Bounds on ground-state correlations in the pair-hopping model on the sawtooth chain at n = 1

Spin-½ electrons move on an infinite one-dimensional lattice with sites A and B in each cell. Each cell's bonds, with the far end's cell offset in brackets, are of two types:
  α (base): A–A(1), with t = 1, W = −1
  β (teeth): A–B, B–A(1), with t = 1.5, W = −2.25
Coordination numbers are 4 for A, and 2 for B.

  H = Σ_bonds [−t T_ij − W P_ij] + Σ_sites U d_i,

with T_ij = Σ_σ (c†_iσ c_jσ + h.c.), n_i = n_i↑ + n_i↓, d_i = n_i↑ n_i↓ and P_ij = c†_i↑ c†_i↓ c_j↓ c_j↑ + h.c. Here U = −2. There is n = 1 electron per site, and e is the ground-state energy per site. What can be proved about ⟨d(A0)⟩ and ⟨S(A0)·S(B0)⟩, with S_i the spin at i, and about other local means, in any ground state averaged over the translations and point symmetries of H? Sites are named by position, so B1 is site B of cell 1.

Bounds and proved ranges are rounded outwards (lower ends down, upper ends up). Percentages and ratios come from the printed numbers.

Averaging also over spin rotations changes none of the means bounded here. The state's expectation values (moments) have the given density, and obey four more kinds of constraint. Minimizing and maximizing a mean over all symmetric moments that do so is a semidefinite program, whose dual certifies the range.

Positivity: ⟨O†O⟩ ≥ 0 for every O on one bond, and for all linear combinations of the following. Operators are taken from windows: those of radius 0 to 4, counted in bonds, around the site B0 hold 1, 3, 7, 11 and 15 sites. The largest supplies c_i; b_i. That of radius 1 supplies S_i; {n_i, n_i²}; c_i c_i; c†_i c_j; c_i c_j; ñ_i c_j; S_i c_j; c†_i c_j c_j; S_i S_j; c†_i c_j c_k; S_i b_j; ñ_i ñ_j c_k. Here a pair i, j is a bond; a triple i, j, k is any three connected sites; ñ_i = n_i − 1; b_iσ = (2n_i,−σ − 1)c_iσ. Adjoints and all spin components are included. Positivity is also imposed for all O on the sites A0 B0 A1, B0 A1 B1, A0 A1 B1 and A0 A1 A2. These involve 624 moments and give e ≥ −2.663.

Energy: a ground state lies below every trial state. Uncorrelated sites, filled at random so as to minimize just the on-site terms, have energy −1. A Hartree–Fock state with no appreciable local spins and about equal densities on equivalent sites gives e ≤ −2.207. Matrix-product states of bond dimension 16 and 40 give e ≤ −2.524 and −2.525. So the moments' energy is held below −2.525.

Stationarity: ⟨[H, O]⟩ = 0 for every number-conserving O. A search among O of low degree gave eight independent equations with no new moments, raising the bound to −2.659. An example follows. We write X_ij = Σ_σ (c†_iσ c_jσ + h.c.) n_i,−σ and R_kij = c†_k↑ c†_k↓ (c_i↓ c_j↑ + c_j↓ c_i↑) + h.c.
O = Σ_σ c†_iσ c_jσ − h.c., with i = B1, j = A1, gives after merging equivalent terms
  −3⟨n(A1)⟩ + 3⟨n(B1)⟩ + ⟨T(A1,B1)⟩ + 4.25⟨X(A1,B1)⟩ − 4.25⟨X(B1,A1)⟩ − 1.5⟨T(A1,A2)⟩ + ⟨T(A0,B1)⟩ + 1.5⟨T(B0,B1)⟩ + 1.25⟨R(A1,B1,A2)⟩ − ⟨R(A0,A1,B1)⟩ − 2.25⟨R(B0,A1,B1)⟩ = 0.
From the best trial state's unrounded means these terms are about −4.00, 2.00, 0.38, 1.81, 0.17, −0.63, 0.06, −0.23, 0.17, −0.05 and 0.32, which cancel to two decimals. Without stationarity, the moments found at the lowest and highest ⟨d(A0)⟩ make it 0.06 and −0.99.

Stability: the state is a ground state of H − μN for some chemical potential μ, so ⟨O†[H − μN, O]⟩ ≥ 0. This is imposed for linear combinations of one-site operators from the window of radius 1. Since μ is unknown, they have to conserve N. For Hermitian O it is the sum rule ⟨[O, [H, O]]⟩ ≥ 0:
  O = n(A0) gives 3⟨T(A0,B0)⟩ − 18⟨P(A0,B0)⟩ + 2⟨T(A0,A1)⟩ − 8⟨P(A0,A1)⟩ ≥ 0;
  O = d(A0) gives −4.5⟨P(A0,B0)⟩ + 3⟨X(A0,B0)⟩ − 2⟨P(A0,A1)⟩ + 2⟨X(A0,A1)⟩ ≥ 0;
  O = Sᶻ(A0) gives 0.75⟨T(A0,B0)⟩ + 0.5⟨T(A0,A1)⟩ ≥ 0.

The table has the proved ranges as constraints are added, and then as some are weakened again.
constraints | ⟨d(A0)⟩ | ⟨S(A0)·S(B0)⟩ | seconds
single bonds and energy | 0.000 to 0.924 | −0.646 to 0.112 | 0.1
positivity and energy | 0.098 to 0.724 | −0.150 to 0.007 | 3
+ stationarity | 0.105 to 0.687 | −0.129 to 0.007 | 3
+ stability | 0.105 to 0.687 | −0.129 to 0.007 | 3
all four, with the mean-field ceiling −2.207 | 0.026 to 0.767 | −0.199 to 0.038 | 2
no energy ceiling | 0.000 to 0.771 | −0.330 to 0.250 | 2
no energy ceiling and no stability | 0.000 to 0.771 | −0.342 to 0.250 | 2
For ⟨d(A0)⟩, stationarity narrows the range by 7.0%. With no ceiling it is 1.3 times as wide. For ⟨S(A0)·S(B0)⟩, stationarity narrows the range by 13%. With no ceiling it is 4.3 times as wide.

With all constraints, the proved ranges are these, beside uncertified values.
mean | bonds apart | proved range | best trial state | mean field
⟨n(B0)⟩ | 0 | 0.470 to 1.541 | 0.667 | 1.308
⟨n(A0)⟩ | 0 | 0.459 to 1.530 | 1.333 | 0.692
⟨d(A0)⟩ | 0 | 0.105 to 0.687 | 0.574 | 0.120
⟨d(B0)⟩ | 0 | 0.144 to 0.689 | 0.279 | 0.428
⟨T(A0,B0)⟩ | 1 | 0.033 to 1.045 | 0.379 | 1.149
⟨T(A0,A1)⟩ | 1 | 0.024 to 1.035 | 0.417 | 0.671
⟨S(A0)·S(B0)⟩ | 1 | −0.129 to 0.007 | −0.027 | −0.124
⟨S(A0)·S(A1)⟩ | 1 | −0.155 to 0.016 | −0.032 | −0.042
⟨n(A0) n(B0)⟩ | 1 | 0.291 to 0.807 | 0.555 | 0.740
⟨n(A0) n(A1)⟩ | 1 | 0.193 to 2.366 | 1.781 | 0.422
⟨P(A0,A1)⟩ | 1 | −0.147 to 0.471 | 0.161 | 0.056
⟨P(A0,B0)⟩ | 1 | −0.666 to −0.034 | −0.434 | 0.165

The sign of the spin correlation is left open for ⟨S(A0)·S(B0)⟩ and ⟨S(A0)·S(A1)⟩. The ranges exclude the mean-field value of ⟨T(A0,B0)⟩ and ⟨P(A0,B0)⟩. The energy itself is known to 8.8% of the 1.525 gained over the uncorrelated sites: −2.659 ≤ e ≤ −2.525.